Boundary terms in a cluster bound for the Hubbard model with correlated hopping on a chain with triangles and four sites per cell at n = 1

Spin-½ electrons move on an infinite one-dimensional lattice with sites A, B, C and D in each cell. Each cell's bonds, with the far end's cell offset in brackets, are of four types:
  α: A–C, A–C(1)
  β: B–C
  γ: B–D
  δ: C–C(1)
Coordination numbers are 2 for A and B, 5 for C, and 1 for D.

  H = Σ_bonds [−t T_ij + κ(X_ij + X_ji)] + Σ_sites U d_i,

with T_ij = Σ_σ (c†_iσ c_jσ + h.c.), n_i = n_i↑ + n_i↓, d_i = n_i↑ n_i↓ and X_ij = Σ_σ (c†_iσ c_jσ + h.c.) n_i,−σ. Here t = 1, κ = 0.8 and U = 2. There is n = 1 electron per site, and e is the ground-state energy per site.

Take the cluster A0 B0 C0 D0 B1 C1, with sites numbered 1 to 6 in that order. Sites are named by position, so B1 is site B of cell 1. Which equalities between the means of equivalent operators raise its lower bound on e most, starting from equal weights?

Bounds are rounded outwards (lower ones down, upper ones up). Gaps and percentages come from the printed numbers.

Averaging a ground state over the lattice's symmetries keeps its energy and gives equivalent terms equal means. So if a cluster operator h has the same total coefficient, for each type of term, as one cell of H − μ Σ n_i, then 4e − 4μ = ⟨h⟩, which is at least the lowest level λ of h over all sectors of particle number and Sᶻ. Each bound has its own best μ, and a cluster's means refer to a mixture of the lowest states of h with the right density. The cluster has the bonds α 13 16, β 23 56, γ 24, δ 36. Equal weights give
  h = −(T_13 + T_16 + T_24 + T_36) − 0.5(T_23 + T_56) + 2(d_1 + d_4) + (d_2 + d_3 + d_5 + d_6) + 0.8(X_13 + X_16 + X_24 + X_31 + X_36 + X_42 + X_61 + X_63) + 0.4(X_23 + X_32 + X_56 + X_65) − μ[(n_1 + n_4) + 0.5(n_2 + n_3 + n_5 + n_6)],
and e ≥ −0.3641 at μ ≈ 1.33. The largest sector has 400 states. Some of the means that should agree are (uncertified)
  d_2 0.561, d_5 0.001;
  d_3 0.027, d_6 0.009;
  T_13 0.877, T_16 0.901;
  T_23 −0.015, T_56 0.282;
  X_23 −0.099, X_56 0.029;
  X_32 −0.141, X_65 0.033;
  n_2 1.550, n_5 0.969;
  n_3 0.674, n_6 0.614.

Upper bounds come from trial states. Uncorrelated sites, filled at random so as to minimize just the on-site terms, have energy 0. A Hartree–Fock state in a tripled cell (local spins up to 0.49, a net spin of 0.17 per site, densities that differ by up to 0.69 on equivalent sites) gives e ≤ −0.1203. Matrix-product states of bond dimension 16, 40 and 100 give e ≤ −0.1996, −0.2039 and −0.2046. A gap is the distance from a lower bound to −0.2046, relative to the energy 0.2046 gained over the uncorrelated sites.

If operators F and G are equivalent in the lattice, a multiple of F − G may be added to h, and the best one forces ⟨F⟩ = ⟨G⟩. We write Y_ij = Σ_σ (c†_iσ c_jσ + h.c.)(n_i,−σ − n_j,−σ)². For the five types of operator whose means disagree most, among simple ones on up to three orbitals, imposing just the most violated relation gives
  n_2 − n_5, with mean 0.581: e ≥ −0.3396;
  d_2 − d_5, with mean 0.560: e ≥ −0.3373;
  n_2 T_16 − n_5 T_13, with mean 0.544: e ≥ −0.3496;
  n_5 d_2 − n_2 d_5, with mean 0.543: e ≥ −0.3365;
  d_2 T_36 − d_5 T_36, with mean 0.532: e ≥ −0.3397.
Each step below makes such trials and keeps the best, reoptimizing all coefficients. An arrow is a translation, and ~ another symmetry.
step | F | G | their sites | ⟨F⟩, ⟨G⟩ before | both after | lower bound | its rise as a share of the starting gap
1 | n_5 d_2 | n_2 d_5 | B1 B0 ~ B0 B1 | 0.544, 0.001 | 0.285 | −0.3365 | 17%
2 | X_25 | X_52 | B0 B1 ~ B1 B0 | 0.545, 0.409 | 0.218 | −0.3355 | 0.6%
3 | n_5 T_13 | n_2 T_16 | B1 A0 C0 ~ B0 A0 C1 | 1.119, 1.090 | 1.104 | −0.3354 | 0.1%
4 | n_5 | n_2 | B1 → B0 | 1.273, 1.253 | 1.264 | −0.3352 | 0.1%
5 | n_2 T_56 | n_5 T_23 | B0 B1 C1 ~ B1 B0 C0 | 0.266, 0.197 | 0.230 | −0.3351 | 0.1%
6 | X_23 | X_56 | B0 C0 → B1 C1 | −0.036, −0.071 | −0.053 | −0.3349 | 0.1%
7 | X_32 | X_65 | C0 B0 → C1 B1 | −0.070, −0.094 | −0.081 | −0.3347 | 0.1%
8 | n_5 T_26 | n_2 T_35 | B1 B0 C1 ~ B0 C0 B1 | −0.119, −0.179 | −0.144 | −0.3347 | 0%
9 | T_56 | T_23 | B1 C1 → B0 C0 | 0.143, 0.130 | 0.137 | −0.3345 | 0.1%
10 | Y_23 | Y_56 | B0 C0 → B1 C1 | 0.094, 0.076 | 0.087 | −0.3345 | 0%
11 | n_2 n_5 n_6 | n_2 n_3 n_5 | B0 B1 C1 ~ B0 C0 B1 | 0.972, 0.953 | 0.963 | −0.3344 | 0.1%

Steps 1, 2, 3, 5, 8, 10 and 11 bring in operators that h did not contain. Rounded to three decimals, the final certificate, at μ = 1.513, adds to h
  0.551(n_5 d_2 − n_2 d_5) + 0.034(X_25 − X_52) + 0.002(n_5 T_13 − n_2 T_16) + 0.298(n_5 − n_2) + 0.027(n_2 T_56 − n_5 T_23) + 0.082(X_23 − X_56) + 0.074(X_32 − X_65) + 0.004(n_5 T_26 − n_2 T_35) + 0.106(T_56 − T_23) + 0.039(Y_23 − Y_56) + 0.013(n_2 n_5 n_6 − n_2 n_3 n_5).
With 0, 1, 2, … electrons the lowest levels are about 0.00, −3.14, −5.47, −6.68, −7.15, −7.389, −7.390, −7.390, −7.29, −7.30, −6.80, −5.69, −4.10. The proved minimum gives e ≥ [−7.3896 + 1.513 × 4]/4 = −0.3344.

Optimizing the weights of H's terms imposes 11 relations and gives −0.3351. Whole families, with S_i the spin at i, P_ij = c†_i↑ c†_i↓ c_j↓ c_j↑ + h.c., S_ij = ½ c†_i σ c_j + h.c. (σ being the Pauli matrices) and R_kij = c†_k↑ c†_k↓ (c_i↓ c_j↑ + c_j↓ c_i↑) + h.c., add to that:
family | more relations | lower bound | share of that gap closed
+ X_ij | 5 | −0.3344 | 0.5%
+ n_k S_i·S_j | 14 | −0.3346 | 0.4%
+ n_i d_j | 10 | −0.3346 | 0.4%
+ n_k T_ij | 14 | −0.3347 | 0.3%
+ R_kij | 14 | −0.3347 | 0.3%
+ d_k S_i·S_j | 14 | −0.3347 | 0.3%
+ S_k·S_ij | 14 | −0.3347 | 0.3%
+ S_i·S_j | 4 | −0.3348 | 0.2%
+ d_k T_ij | 14 | −0.3349 | 0.2%
+ P_ij | 4 | −0.3349 | 0.2%
+ n_i n_j | 4 | −0.3350 | 0.1%
+ Y_ij | 4 | −0.3350 | 0.1%
+ n_k n_i n_j | 4 | −0.3350 | 0.1%
+ T_ij | 2 | −0.3350 | 0.1%
+ the families on up to two orbitals together | 37 | −0.3338 | 1.0%
+ the families on up to three orbitals together | 125 | −0.3336 | 1.1%
The first eight families' largest mismatches at the optimized weights are X_25 0.551 against X_52 0.447; n_2 S_5·S_6 −0.006 against n_5 S_2·S_3 −0.014; n_5 d_2 0.292 against n_2 d_5 0.285; n_6 T_15 −0.044 against n_3 T_12 −0.086; R_236 −0.038 against R_536 −0.077; d_2 S_1·S_3 −0.093 against d_5 S_1·S_6 −0.095; S_1·S_26 0.022 against S_1·S_35 0.001; S_5·S_6 −0.006 against S_2·S_3 −0.012.
The family d_i d_j, with four relations, gains next to nothing alone and has no row. The last row took 44 s from a warm start, and the eleven chosen relations reach 97% of its gain over their starting point.

The gap 0.1290 of the best bound splits among the terms of H by the difference of their uncertified means:
term | coefficient per site | mean in the bound | in the best trial state | part of the gap
d_i on A | 0.5 | 0.0211 | 0.0341 | 0.0065
d_i on B | 0.5 | 0.2982 | 0.2356 | −0.0313
d_i on C | 0.5 | 0.0261 | 0.0784 | 0.0262
d_i on D | 0.5 | 0.2951 | 0.1843 | −0.0554
T_ij on α bonds | −0.5 | 0.8626 | 0.4635 | 0.1996
X_ij on α bonds with i on A | 0.4 | 0.1785 | 0.0580 | −0.0482
X_ij on α bonds with i on C | 0.4 | 0.1282 | 0.0368 | −0.0366
T_ij on β bonds | −0.25 | 0.1311 | 0.1515 | −0.0051
X_ij on β bonds with i on B | 0.2 | −0.0492 | −0.1201 | −0.0142
X_ij on β bonds with i on C | 0.2 | −0.0801 | −0.1496 | −0.0139
T_ij on γ bonds | −0.25 | −0.2827 | −0.0022 | −0.0701
X_ij on γ bonds with i on B | 0.2 | −0.4297 | −0.2270 | 0.0405
X_ij on γ bonds with i on D | 0.2 | −0.4358 | −0.2236 | 0.0424
T_ij on δ bonds | −0.25 | 0.8834 | 0.4054 | 0.1195
X_ij on δ bonds | 0.4 | 0.0917 | 0.0142 | −0.0310
These approximate parts add up to 0.1289.

Result: −0.3336 ≤ e ≤ −0.2046, a gap of 63%. The lower bound comes from adding the families on up to three orbitals together, by a separate certificate that is not shown. The best mean-field energy found, −0.1203, is too high by 0.0843 to 0.2133.